A massless particle in the sech well in one dimension: local-energy bounds for a nonlocal operator

In the continuum in one dimension (ħ = c = 1), H = |p| + V(r), where |p| = √(−∇²), r = |x| and V = −2 sech(r). Bound the lowest level E for even parity and odd parity. Gaps are relative to the binding energy.

Bounds are rounded outwards (lower ones down, upper ones up). Gaps come from the printed numbers.

Dividing out x turns the odd sector into the radial problem in D = 3 dimensions, and the even one has D = 1. The kernel of |p| is negative off the diagonal, so Barta's inequality survives: E ≥ inf L, with L = V + (|p|ψ)/ψ, for any positive ψ. Take ψ = z^h Q(z), with z = a²/(a² + r²), h = (D + 1)/2 and a polynomial Q. Since z^h is the Poisson kernel, |p| acts on it by a derivative in a, and further derivatives give |p|z^(h+j) = z^h Tⱼ(z)/a, with T₀ = 2hz − 1 and Tⱼ₊₁ = Tⱼ + [Tⱼ/2 − (1 − z)(hTⱼ + zTⱼ′)]/(h + j). For each number of terms, a is chosen anew and linear programs choose Q, which is rounded to integers, and interval arithmetic proves each infimum. The tables show L at a few radii, the Ritz upper bound from the same functions, and the gap between the two bounds.

For even parity, D = 1, and the recursion starts with T₀ = −1 + 2z, T₁ = −1/2 − 2z + 4z², T₂ = −3/8 − 3z/4 − 3z² + 6z³ and T₃ = −5/16 − z/2 − z² − 4z³ + 8z⁴.
- a = 1.2 and Q = 1 give L = V + (−5 + 10z)/6 ≥ −1.188, tightest at r ≈ 0.56. This ψ has ⟨|p|⟩ = 5/12 and ⟨V⟩ ≈ −1.5508.
- a = 1.5 and Q = 3 + 4z give L = V + (−10 − 4z + 32z²)/(3Q) ≥ −1.154, tightest at r ≈ 0.70.
- a = 1.5 and Q = 12 + 18z − z² give L = V + (−55 − 30z + 200z² − 16z³)/(4Q) ≥ −1.1501, tightest at r ≈ 0.57.
- a = 1.2 and Q = 86 + 128z − 111z² + 31z³ give L = V + (−9445 − 1300z + 65120z² − 63200z³ + 19840z⁴)/(96Q) ≥ −1.1444, tightest at r ≈ 0.27, 1.1 and ∞.
- a = 2 and Q = 496 + 315z + 1227z² − 225z³ + 51z⁴ + 303z⁵ give L ≥ −1.1411, tightest at r ≈ 0 and 0.84.
terms | L(0.1) | L(0.3) | L(0.6) | L(1.2) | L(3) | lower | upper | gap | lower bound's time
1 | −1.168 | −1.178 | −1.187 | −1.105 | −0.802 | −1.188 | −1.1341 | 4.7% | 7 ms
2 | −1.143 | −1.147 | −1.153 | −1.138 | −1.034 | −1.154 | −1.1407 | 1.2% | 0.1 s
3 | −1.1468 | −1.1484 | −1.1500 | −1.1329 | −1.0523 | −1.1501 | −1.14079 | 0.82% | 0.1 s
4 | −1.1439 | −1.1441 | −1.1429 | −1.1438 | −1.0744 | −1.1444 | −1.14080 | 0.32% | 0.1 s
6 | −1.14103 | −1.14092 | −1.14097 | −1.14072 | −1.13701 | −1.1411 | −1.140805 | 0.026% | 0.2 s
With up to eight terms Ritz reaches −1.140805, which leaves a gap of 0.026% of the binding energy, itself about 1.14.

For odd parity, D = 3, and the recursion starts with T₀ = −1 + 4z, T₁ = −1/4 − 2z + 6z², T₂ = −1/8 − z/2 − 3z² + 8z³ and T₃ = −5/64 − z/4 − 3z²/4 − 4z³ + 10z⁴.
- a = 2 and Q = 1 give L = V + (−1 + 4z)/2 ≥ −0.5, tightest at r = 0 and ∞. This ψ has ⟨|p|⟩ = 3/4 and ⟨V⟩ ≈ −0.89402.
- a = 2.5 and Q = 6 − 13z + 11z² give L = V + (−33 + 356z − 888z² + 704z³)/(20Q) ≥ −0.28, tightest at r = ∞.
- a = 3 and Q = 17 − 81z + 169z² − 111z³ − 39z⁴ + 61z⁵ give L ≥ −0.19, tightest at r ≈ 0, 1.5, 3.4 and ∞.
- With two or four terms the search removed under 15% of the error, so no bound is listed.
terms | L(0.25) | L(0.8) | L(1.5) | L(3) | L(8) | lower | upper | gap | lower bound's time
1 | −0.470 | −0.271 | −0.070 | −0.083 | −0.384 | −0.5 | −0.1440 | 227% | 6 ms
3 | −0.249 | −0.196 | −0.253 | 0.044 | −0.081 | −0.28 | −0.1565 | 79% | 0.1 s
6 | −0.180 | −0.154 | −0.187 | −0.176 | 0.035 | −0.19 | −0.1572 | 21% | 0.2 s
With up to eight terms Ritz reaches −0.1573, which leaves a gap of 21% of the binding energy, itself about 0.157.

The step from even parity to odd parity is between 0.950 and 0.984.